Ground-state conditions on ⟨ZZ⟩ for the transverse-field Ising ferromagnet on a modulated simple cubic lattice, J = (−1, −0.5, −0.6), h = 3.5

Spins 1/2 with Pauli matrices X, Y, Z sit on an infinite simple cubic lattice with a periodic pattern of couplings. Its 3D cell has eight sites (A1 to A8), and A3(0,0,−1) is A3 shifted by (0,0,−1) cells. Each cell's 24 bonds form three symmetry classes:
class 1, J₁ = −1: A1–A3(0,0,−1), A1–A4, A2–A5, A2–A7, A3–A8, A4–A8(0,0,−1), A5–A6, A6–A7 (making squares)
class 2, J₂ = −0.5: A1–A3, A1–A4(0,1,0), A2–A5(0,1,0), A2–A7(0,0,−1), A3–A8(0,1,0), A4–A8, A5–A6(0,0,−1), A6–A7(0,−1,0) (making squares)
class 3, J₃ = −0.6: A1–A2, A1–A6(1,0,0), A2–A8(−1,1,−1), A3–A5(1,0,1), A3–A7, A4–A5, A4–A7(1,−1,0), A6–A8 (making chains)
H = Σ J ZᵢZⱼ − h Σ Xᵢ counts each bond once, with h = 3.5. Bound z₁, the mean of ⟨ZZ⟩ over the class-1 bonds, from both sides, for every periodic state that has the least energy per site, e.

Bounds and ranges are rounded outwards (lower ends down, upper ends up). Widths and percentages come from the printed numbers.

Let z₁, z₂, z₃ be the means of ⟨ZZ⟩ over each class and x that of ⟨X⟩ over the sites. Then e = −z₁ − 0.5 z₂ − 0.6 z₃ − 3.5 x. A ground state is stationary, ⟨[H, O]⟩ = 0 for any local O. It is also stable, ⟨P†[H, P]⟩ ≥ 0, as no local operator P can lower its energy (Bratteli–Kishimoto–Robinson). Both conditions are linear in the state, so they survive averaging over symmetries.

Call A1 site 0 and its neighbours A4, A3(0,0,−1), A3, A4(0,1,0), A2, A6(1,0,0) sites 1 to 6. Then
  [H, Z₀]/2i = 3.5 Y₀
  [H, Y₀]/2i = −3.5 Z₀ + X₀Z₁ + X₀Z₂ + 0.5 X₀Z₃ + 0.5 X₀Z₄ + 0.6 X₀Z₅ + 0.6 X₀Z₆
For P = aZ₀ + ibY₀, stability reads a²(3.5 x) + 2ab(3.5) + b²(3.5 x + 2z₁ + z₂ + 1.2 z₃) ≥ 0 for all real a and b. So x > 0 and, since |⟨ZZ⟩| ≤ 1, the determinant gives 3.5 x² + 4.2 x ≥ 3.5. That alone proves x ≥ 0.566.
Stationarity of Y₀Z₁, with equivalent strings merged, is
  x + 3.5 ⟨Y₀Y₁⟩ − 3.5 z₁ + ⟨X₀Z₁Z₂⟩ + 0.5 ⟨X₀Z₁Z₃⟩ + 0.5 ⟨X₀Z₁Z₄⟩ + 0.6 ⟨X₀Z₁Z₅⟩ + 0.6 ⟨X₀Z₁Z₆⟩ = 0.

Any state bounds e from above. These repeat a unit along the given cell vectors, perhaps with commuting or disjoint gates on top, so that interval arithmetic can evaluate them on the infinite lattice.
optimized unit | repeated by | e ≤
eight unentangled spins | (1,0,0) (0,1,0) (0,0,1) | −3.5583
eight spins with 24 commuting gates exp(−iθSᶻSᶻ), one a bond, in local axes | (1,0,0) (0,1,0) (0,0,1) | −3.6178
one 16-site cluster | (1,0,0) (1,−1,2) (0,1,0) | −3.6034
one 16-site cluster joined by four 4-site gates | (1,0,0) (1,−1,2) (0,1,0) | −3.6163

The matrix ⟨P†Q⟩ over any list of operators is positive semidefinite in every state. A ground state averaged over symmetries keeps its energy, so entries can be equated under translations and 16 point operations, and many vanish or coincide by spin symmetries and time reversal. Optimizing over the remaining entries, or moments, is a semidefinite program, whose dual certificate is verified in interval arithmetic. The list is centred on A1, with 1 included, and reach is the sum of an operator's sites' distances from the centre, in bonds. This positivity uses X, Y, Z to reach 2 (75); H's own bond strings to reach 3 (36); other Pauli strings on bonds to reach 1 (48). Stability uses X, Y, Z to reach 1 (21); bond strings to reach 1 (54). The equations come from those short products O of two listed operators whose commutator needs no new moment. Each row minimizes and maximizes z₁, and also e where no trial energy is assumed.
row | constraints | moments | equations | z₁ | width, of the possible 2 | e | seconds for z₁
1 | positivity, and e at most the unentangled state's | 834 | 0 | 0.013 to 0.575 | 28% | ≥ −3.6532 | 0.9
2 | positivity, and e at most the best trial state's | 834 | 0 | 0.099 to 0.463 | 18% | ≥ −3.6532 | 1
3 | positivity and stationarity, with no trial state | 834 | 13 | −0.766 to 0.766 | 77% | −3.6532 to 3.6532 | 0.8
4 | row 3, and stability for P on one site | 834 | 13 | 0.104 to 0.402 | 15% | −3.6532 to −3.5039 | 1
5 | row 3, and stability for sums of one-site operators | 834 | 13 | 0.137 to 0.368 | 12% | −3.6532 to −3.5900 | 0.8
6 | row 5, with bond strings in those sums | 1200 | 58 | 0.143 to 0.312 | 8.5% | −3.6526 to −3.6101 | 2
7 | row 6 without stationarity | 1200 | 0 | 0.134 to 0.338 | 10% | −3.6532 to −3.6083 | 2
8 | row 6, and e at most the best trial state's | 1200 | 58 | 0.145 to 0.312 | 8.4% | ≥ −3.6526 | 2
9 | row 8 with longer lists | 3189 | 345 | 0.156 to 0.301 | 7.3% | ≥ −3.6455 | 35

Row 9 takes X, Y, Z to reach 2 (75) for stability. The trial energy alone (row 2) leaves a window of 0.364, stability and stationarity alone (row 6) leave 0.169, and together (row 8) they leave 0.167. With no wavefunction at all, the conditions prove e ≤ −3.6101, which beats the unentangled state but not the best one.

The rows' certificates aren't printed. Row 9 gives the best lower bound on e, and a trial state the best upper one. So −3.6455 ≤ e ≤ −3.6178, which is 0.0595 to 0.0872 below the unentangled state's −3.5583. Quantum Monte Carlo on 1152 sites at temperature 1/10 gives an uncertified −3.6285 ± 0.0011, 61% of the way from the lower bound to the upper.
The result is 0.156 ≤ z₁ ≤ 0.301, from row 9. The unentangled state has 0.306, which is ruled out, and the best trial state has 0.238. Row 8 also bounds other symmetry-averaged means:
mean | proved range
z₂ | 0.063 to 0.272
z₃ | 0.077 to 0.280
x | 0.862 to 0.967
ZZ on A1–A5 (2 steps apart) | 0.009 to 0.256
ZZ on A1–A7 (2 steps apart) | 0.002 to 0.251
ZZ on A1–A6 (3 steps apart) | −0.040 to 0.267

At other fields, row 6 needs no trial state to give:
h | z₁ | e | width of e's range, relative to its lower end
0.5 | −0.117 to 0.986 | −2.1299 to −0.7144 | 66%
1.5 | 0.171 to 0.871 | −2.3733 to −1.6907 | 29%
2.5 | 0.185 to 0.637 | −2.8770 to −2.6436 | 8.1%
4.5 | 0.113 to 0.141 | −4.5989 to −4.5886 | 0.22%
5.5 | 0.092 to 0.102 | −5.5773 to −5.5731 | 0.075%
7.5 | 0.067 to 0.070 | −7.5550 to −7.5538 | 0.016%